Closed-form bounds for a C₂₂H₁₆ hydrocarbon with four hexagons in the Hubbard model

The molecule is C₂₂H₁₆, with the SMILES C=C1C=CC(=CC2=C3C(=CC=C2)C=CC2=CC=CC=C23)C=C1. Its 22 carbons, numbered in that order, have one π orbital each, and the 25 bonds are 1–2–…–12, 13–14–…–20, 21–22, 2–22, 5–21, 7–12, 8–20, 9–13 and 15–20. The Hamiltonian is H = −t Σ hᵢⱼ + U Σ nᵢ↑nᵢ↓, where hᵢⱼ = Σσ (c†ᵢσ cⱼσ + h.c.) hops along a bond. Here t = 1 and U = 3, so energies are in units of t.

We bracket E₀, the lowest energy of this finite lattice model with 22 π electrons, from the bond graph and its spectrum. Working figures are rounded, while bounds come from interval arithmetic.

Bounds are rounded outwards (lower ones down, upper ones up), and working figures to the nearest. Gaps and percentages come from the printed bounds.

The graph is bipartite, with the 11 atoms 1, 3, 5, 7, 9, 11, 14, 16, 18, 20 and 22 on one sublattice and 11 on the other, so by Lieb's theorem the ground state has spin 0. Its adjacency matrix A has no zero eigenvalues, and the eigenvalues are ±x, where y = x² solves y¹¹ − 25y¹⁰ + 265y⁹ − … − 25 = 0. So x = 2.4791, 2.1988, 1.9839, 1.6622, 1.4404, 1.3025, 1.1636, 1, 0.8594, 0.6339 and 0.2339. Dropping the repulsion gives E₀ ≥ −2Σx ≥ −29.916.

Langer and Mattis's bound splits H − 16.5 by spin, into two copies of Tσ + 0.75Σsᵢ(nᵢσ − ½), where Tσ is one spin's hopping and sᵢ = 2nᵢ,−σ − 1 = ±1 is conserved. With s the diagonal matrix of those signs, each is at least −½tr√(A² + 0.5625 − 0.75(As + sA)). Changing sign on one sublattice reverses only the last term, so by concavity it can be dropped:
E₀ ≥ 16.5 − tr√(A² + 0.5625) ≈ 16.5 − 2(2.5901 + 2.3232 + 2.1209 + 1.8236 + 1.6240 + 1.5030 + 1.3844 + 1.2500 + 1.1406 + 0.9820 + 0.7856) = −18.5548, and the certified bound is E₀ ≥ −18.555.

Counting closed walks avoids the eigenvalues. From tr A² = 50, Jensen's inequality gives E₀ ≥ 16.5 − 22√(25/11 + 0.5625) ≥ −20.544. The graph has 25 bonds, 35 two-bond paths, 48 three-bond paths, seven three-armed stars and four 6-cycles, so tr A⁴ = 2×25 + 4×35 = 190 and tr A⁶ = 2×25 + 12×35 + 6×48 + 12×7 + 12×4 = 890. The Gauss rule with these moments of y = x² has nodes at the roots of y² − 6y + 5, 1.000 and 5.000, with weights 15.000 and 7.000. It can only overestimate √(y + 0.5625), whose fourth derivative is negative, so E₀ ≥ −18.760, which recovers 90% of the 1.989 that Jensen lost.

For upper bounds, let the two spins fill the negative levels of −A with opposite staggered potentials ±Δ. At Δ = 0.9, with ω = √(x² + Δ²), each eigenvalue ±x contributes −x²/ω to the hopping energy and Δ/ω to the total staggered moment.

x | eigenvalues | ω | x²/ω | Δ/ω
2.4791 | 2 | 2.6374 | 2.3303 | 0.3412
2.1988 | 2 | 2.3759 | 2.0349 | 0.3788
1.9839 | 2 | 2.1785 | 1.8067 | 0.4131
1.6622 | 2 | 1.8902 | 1.4617 | 0.4761
1.4404 | 2 | 1.6985 | 1.2215 | 0.5299
1.3025 | 2 | 1.5832 | 1.0716 | 0.5685
1.1636 | 2 | 1.4710 | 0.9204 | 0.6118
1.0000 | 2 | 1.3454 | 0.7433 | 0.6689
0.8594 | 2 | 1.2444 | 0.5935 | 0.7232
0.6339 | 2 | 1.1008 | 0.3650 | 0.8176
0.2339 | 2 | 0.9299 | 0.0588 | 0.9678

The hopping energy is −25.2154, and the moment per atom is m = 0.59063. Each atom's double occupancy is (1 − mᵢ²)/4, and uneven moments only lower the total, so this spin-density wave's repulsion is at most 16.5(1 − m²) ≈ 10.7441, and E₀ ≤ −14.471. A self-consistent unrestricted determinant reaches −14.557, with |n↑ − n↓| = 0.82 (1), 0.67 (6), 0.60 (3, 4, 10, 12, 13, 21, 22), 0.59 (14, 16), 0.58 (19), 0.57 (11, 17, 18), 0.49 (8), 0.48 (2, 5, 7), 0.47 (20) and 0.46 (9, 15) on the atoms in brackets.

The free determinant Φ can also be mixed with Σ(nᵢ↑ − ½)(nᵢ↓ − ½)Φ. Φ's bond orders pᵢⱼ = (sign A)ᵢⱼ are 0.740 (1–2), 0.464 (2–3), 0.799 (3–4), 0.485 (4–5), 0.653 (5–6), 0.504 (6–7), 0.511 (7–8), 0.602 (7–12), 0.553 (8–9), 0.483 (8–20), 0.566 (9–10), 0.507 (9–13), 0.685 (10–11), 0.652 (11–12), 0.772 (13–14), 0.510 (14–15), 0.575 (15–16), 0.536 (15–20), 0.707 (16–17), 0.620 (17–18), 0.705 (18–19) and 0.581 (19–20) up to symmetry. Before rounding, they have Σp⁴ = 3.9686 over all pairs and Σp³ = 5.8804 over bonds. By Wick's theorem the new state has norm² v = (22 + 2×3.9686)/16 = 1.8711, and lies (29.9154 + 2×5.8804)/(4v) = 5.5684 above Φ. This two-state mixture has about −13.4154 + 2.7842 − √(2.7842² + 9v), and gives E₀ ≤ −15.590.

A product of singlets puts the six-electron ground state on the hexagons {2, 3, 4, 5, 21, 22}, {7, 8, 9, 10, 11, 12} and {15, 16, 17, 18, 19, 20} (at most −4.4333 each) and the two-electron one on 13–14 (1.5 − √6.25 = −1.0000), and leaves one electron on each of atoms 1 and 6. The other six bonds average to zero, so E₀ ≤ −14.299.

With the two-state mixture, −18.555 ≤ E₀ ≤ −15.590, a gap of 19% of that state's binding energy from separate atoms. Redoing the closed-form constructions at other U, with Δ retuned (to 0, the free determinant, for U ≤ 1), gives:

U | E₀ ≥ | ≤ spin-density wave | ≤ two-state mixture | ≤ product of singlets | gap to the best of these
0.5 | −27.354 | −27.165 | −27.248 | −23.591 | 0.39%
1 | −25.127 | −24.415 | −24.733 | −21.364 | 1.6%
2 | −21.448 | −18.941 | −20.034 | −17.464 | 7.1%
4 | −16.248 | −11.481 | −11.270 | −11.834 | 37%
8 | −10.531 | −6.107 | 5.578 | −6.616 | 59%
16 | −5.925 | −3.106 | 38.807 | −3.427 | 73%